The order of the low levels of He₂H₂⁴⁺ (T shape, R = 1.5 bohr)

Two electrons move in the continuum around fixed nuclei: H(1), H(2) and He(2) are each a distance R from He(1), with H(1) and H(2) opposite and He(2) at right angles to them, where R = 1.5. In atomic units Ĥ = h₁ + h₂ + 1/r₁₂, with h = −∇²/2 − 2/r_He(1) − 1/r_H(1) − 1/r_H(2) − 2/r_He(2). Energies omit the nuclear repulsion, 2·2/1.5 + 4/1.5 + 2·2/2.1213 + 1/3 ≈ 7.552. The point group is C2v, with He(1) at (0, 0, −0.50), H(1) at (0, 1.50, −0.50), H(2) at (0, −1.50, −0.50) and He(2) at (0, 0, 1.00). Levels are numbered 1¹A₁, 2¹A₁, … in each sector. How much of their order can be proved?

Bounds are rounded outwards (lower ones down, upper ones up). Gaps come from the printed numbers.

The states of h below −0.83 are counted by the eigenvalues above 1 of its Birman–Schwinger kernel. Expanding that in 2024 Sturmians, with a bound on the rest, shows that eigenvalue number 30 is at most 0.979, so there are only 29: 12×a₁ + 7×b₂ + 7×b₁ + 3×a₂. Gaussian orbitals |i⟩ approximate those, and 4×a₁ + 2×b₂ + a₂ + b₁ more allow for correlation. Bounds on their residuals prove h ≥ Σ eᵢ|i⟩⟨i| − 0.83(1 − P), where P projects on all 37. These are the main ones used below, with their radius about the centre of charge, their mean inverse distance from each kind of centre (which shows where they sit) and their e:

orbital | √⟨r²⟩ | ⟨1/r_He(1)⟩ | ⟨1/r_H(1)⟩ | ⟨1/r_He(2)⟩ | e
1a₁ | 0.936 | 1.67 | 0.63 | 1.09 | −4.855
2a₁ | 1.21 | 1.16 | 0.54 | 1.71 | −3.899
1b₂ | 1.59 | 0.77 | 0.85 | 0.58 | −3.009
1b₁ | 1.60 | 0.75 | 0.52 | 0.66 | −2.541
3a₁ | 2.0 | 0.81 | 0.81 | 0.50 | −2.461
4a₁ | 1.9 | 0.72 | 0.53 | 0.64 | −2.044
2b₂ | 2.1 | 0.54 | 0.54 | 0.65 | −1.931

Without repulsion a configuration has its bare energy, the sum of its e. A state with an electron outside P is only known to lie above −4.855 − 0.83 = −5.685, a ceiling on every bound from these orbitals. Bazley's projection restores part of the repulsion: by Cauchy–Schwarz, 1/r₁₂ is at least the operator that is (Q r₁₂ Q)⁻¹ on a set Q of configurations and 0 elsewhere, so that replacement lowers every level. Here Q holds all 1369 products, and the true Ĥ in the same space gives upper bounds (35 s). Each gap is relative to the level's distance below the one-electron ion at −4.852.

level | leading configuration (uncertified) | its bare energy | lower | upper | gap
1¹A₁ | (1a₁)² 94% | −4.855 − 4.855 = −9.710 | −8.767 | −8.712 | 1.4%
1³A₁ | 1a₁ 2a₁ over 99% | −4.855 − 3.899 = −8.754 | −8.121 | −8.105 | 0.49%
2¹A₁ | 1a₁ 2a₁ 91% | −4.855 − 3.899 = −8.754 | −7.709 | −7.619 | 3.3%
1³B₂ | 1a₁ 1b₂ 98% | −4.855 − 3.009 = −7.864 | −7.275 | −7.257 | 0.75%
1¹B₂ | 1a₁ 1b₂ 96% | −4.855 − 3.009 = −7.864 | −7.170 | −7.129 | 1.8%
3¹A₁ | (2a₁)² 75% | −3.899 − 3.899 = −7.798 | −6.901 | −6.830 | 3.6%
1³B₁ | 1a₁ 1b₁ 98% | −4.855 − 2.541 = −7.396 | −6.809 | −6.782 | 1.4%
2³A₁ | 1a₁ 3a₁ 98% | −4.855 − 2.461 = −7.316 | −6.791 | −6.772 | 0.99%
1¹B₁ | 1a₁ 1b₁ 94% | −4.855 − 2.541 = −7.396 | −6.724 | −6.669 | 3.0%
4¹A₁ | 1a₁ 3a₁ 79% | −4.855 − 2.461 = −7.316 | −6.700 | −6.640 | 3.4%
2¹B₂ | 2a₁ 1b₂ 61% | −3.899 − 3.009 = −6.908 | −6.385 | −6.368 | 1.1%
2³B₂ | 2a₁ 1b₂ 85% | −3.899 − 3.009 = −6.908 | −6.363 | −6.345 | 1.2%
3³A₁ | 1a₁ 4a₁ 94% | −4.855 − 2.044 = −6.899 | −6.363 | −6.339 | 1.6%
5¹A₁ | 1a₁ 4a₁ 81% | −4.855 − 2.044 = −6.899 | −6.306 | −6.261 | 3.2%
3³B₂ | 1a₁ 2b₂ 83% | −4.855 − 1.931 = −6.786 | −6.273 | −6.252 | 1.5%

The same calculation puts every other level at −6.205 or above, so exactly 8·1 + 7·3 = 29 states lie lower, counting each level's spin and spatial degeneracy. The proved order is 1¹A₁ < 1³A₁ < 2¹A₁ < 1³B₂ < 1¹B₂ < 3¹A₁ < {1³B₁, 2³A₁} < {1¹B₁, 4¹A₁} < 2¹B₂ < {2³B₂, 3³A₁} < {5¹A₁, 3³B₂}, with overlapping enclosures in braces. Repulsion puts 2³A₁ below 1¹B₁, although 1a₁ 3a₁ starts 0.080 above 1a₁ 1b₁.

Separate Temple–Lehmann bounds with correlated Gaussians narrow 1¹A₁ to [−8.7175109, −8.7174542], 1³A₁ to [−8.1061527, −8.1061217] and 1³B₂ to [−7.259464, −7.259351].

Where one configuration makes up at least half of both a triplet and a singlet of the same symmetry, the best of these enclosures test Hund's rule. The means are those of the pure configuration in each spin:

configuration | levels | ⟨r₁₂⟩ | ⟨1/r₁₂⟩ | singlet − triplet | lower level
1a₁ 2a₁ | 1³A₁, 2¹A₁ | 1.71, 1.10 | 0.657, 1.25 | [0.3971217, 0.4871527] | triplet
1a₁ 1b₂ | 1³B₂, 1¹B₂ | 1.84, 1.59 | 0.624, 0.796 | [0.089351, 0.130464] | triplet
1a₁ 1b₁ | 1³B₁, 1¹B₁ | 1.83, 1.62 | 0.636, 0.793 | [0.058, 0.140] | triplet
1a₁ 3a₁ | 2³A₁, 4¹A₁ | 2.04, 1.99 | 0.558, 0.691 | [0.072, 0.151] | triplet
2a₁ 1b₂ | 2³B₂, 2¹B₂ | 1.95, 1.91 | 0.589, 0.645 | [−0.040, −0.005] | singlet
1a₁ 4a₁ | 3³A₁, 5¹A₁ | 2.00, 1.95 | 0.595, 0.705 | [0.033, 0.102] | triplet